Exact dimer ground states of a spin-½ chain with one dimer per cell

Each cell n ∈ ℤ has spins aₙ and bₙ of length ½ (ħ = 1), in that order. With Tₙ = aₙ + bₙ,

H = D + λV, D = Σₙ 0.5 Tₙ², V = Σₙ [aₙ·Tₙ₊₁ + bₙ₊₁·Tₙ − aₙ₊₂·Tₙ].

Singlets on these dimers have energy 0. Bracket the range −λ₋ ≤ λ ≤ λ₊ in which no state is lower.

Bounds are rounded outwards (lower ones down, upper ones up). Percentages come from the printed bounds.

If C is a spin, or a sum of spins, outside a dimer of total spin T, and has length at most ℓ, then −r T²/2 ≤ C·T ≤ ℓ T²/2, with r = 1 for ℓ = ½ and ℓ + 1 otherwise, the triplet being the worst case. H ≥ 0 as long as each dimer's term in D pays for its terms in λV.

For λ > 0, the terms of V, grouped by dimer, obey (aₙ₋₁ + bₙ₊₁)·Tₙ − aₙ₊₂·Tₙ ≥ −(2 + 1/2) Tₙ²/2, so λ₊ ≥ 2/5. H is also the sum of the translates of

0.08 T₁² + 0.24 T₂² + 0.11 T₃² + 0.07 T₄² + λ[0.62 a₁·T₂ + 0.12 a₂·T₃ + 0.26 a₃·T₄ + 0.16 b₂·T₁ + 0.4 b₃·T₂ + 0.44 b₄·T₃ − 0.54 a₃·T₁ − 0.46 a₄·T₂],

which on a₁…b₄ first turns negative at |λ| = 0.4465 for total spin 0, 0.4463 for 1, 0.5910 for 2 and 1.3981 for 3 (and no sooner for any other), so λ₊ ≥ 0.446.

Any state with ⟨λV⟩ < 0 wins once |λ| > ⟨D⟩/|⟨V⟩|. Trial states that gained little or nothing are left out. As a product state that repeats every cell, couple a₁ with b₂ to a singlet, so that ⟨a₁·b₂⟩ = −3/4. Per cell this has ⟨D⟩ = 3/4 and ⟨V⟩ = −3/2, so λ₊ ≤ 1/2. Matrix-product states of bond dimension χ give λ₊ ≤ 0.9115/1.8285 ≤ 0.4985 (χ = 4), 0.8087/1.6804 ≤ 0.4813 (χ = 8), 0.7549/1.5967 ≤ 0.4728 (χ = 16) and 0.7534/1.5954 ≤ 0.4723 (χ = 32). Sharing each term among its copies in a cluster, equally or optimally, gives these lower bounds on λ₊:

best cluster tried of each length | equal shares | optimized | short of 0.4723 by | time
a₁…a₃ | 0.4109 | 0.415 | 12% | 0.02 s
a₁…b₃ | 0.405 | 0.416 | 12% | 0.02 s
a₁…a₄ | 0.416 | 0.438 | 7.3% | 0.03 s
a₁…b₄ | 0.425 | 0.446 | 5.6% | 0.05 s
a₁…a₅ | 0.426 | 0.451 | 4.5% | 0.06 s
a₁…b₅ | 0.433 | 0.455 | 3.7% | 0.2 s
a₁…a₆ | 0.433 | 0.457 | 3.2% | 0.8 s
a₁…b₆ | 0.438 | 0.461 | 2.4% | 4 s

So 0.461 ≤ λ₊ ≤ 0.4723. The lower bound comes from the row a₁…b₆, and the upper from the state with χ = 32, by separate certificates that are not printed.

For λ < 0, the terms of −V, grouped by dimer, obey aₙ₊₂·Tₙ − (aₙ₋₁ + bₙ₊₁)·Tₙ ≥ −(1 + 1) Tₙ²/2, so λ₋ ≥ 1/2. H is also the sum of the translates of

0.37 T₁² + 0.02 T₂² + 0.11 T₃² + λ[0.3 a₁·T₂ + 0.7 a₂·T₃ + 1.02 b₂·T₁ − 0.02 b₃·T₂ − a₃·T₁],

which on a₁…b₃ first turns negative at |λ| = 0.5587 for total spin 0, 0.5374 for 1, 0.5373 for 2 and 2.0000 for 3, so λ₋ ≥ 0.537.

As a product state that repeats every cell, couple b₁ with a₃ to a singlet, so that ⟨b₁·a₃⟩ = −3/4. Per cell this has ⟨D⟩ = 3/4 and ⟨V⟩ = 3/4, so λ₋ ≤ 1. The best state of a finite run, with singlets elsewhere, gives λ₋ ≤ 0.8105 on a₁…b₄ (total spin 2), 0.7459 on a₁…b₅ (2) and 0.7023 on a₁…b₆ (1). Matrix-product states give λ₋ ≤ 0.7672/1.1114 ≤ 0.6904 (χ = 4), 0.7032/1.1029 ≤ 0.6376 (χ = 8), 0.6437/1.0381 ≤ 0.6201 (χ = 16) and 0.6402/1.0447 ≤ 0.6129 (χ = 32). Clusters give these lower bounds on λ₋:

best cluster tried of each length | equal shares | optimized | short of 0.6129 by | time
a₁…a₃ | 0.413 | 0.523 | 15% | 0.02 s
a₁…b₃ | 0.446 | 0.537 | 12% | 0.03 s
a₁…a₄ | 0.471 | 0.546 | 11% | 0.03 s
a₁…b₄ | 0.495 | 0.549 | 10% | 0.03 s
a₁…a₅ | 0.5109 | 0.559 | 8.8% | 0.07 s
a₁…b₅ | 0.519 | 0.563 | 8.1% | 0.2 s
a₁…a₆ | 0.5249 | 0.569 | 7.2% | 0.7 s
a₁…b₆ | 0.527 | 0.571 | 6.8% | 4 s

So 0.571 ≤ λ₋ ≤ 0.6129. The lower bound comes from the row a₁…b₆, and the upper from the state with χ = 32, by separate certificates that are not printed.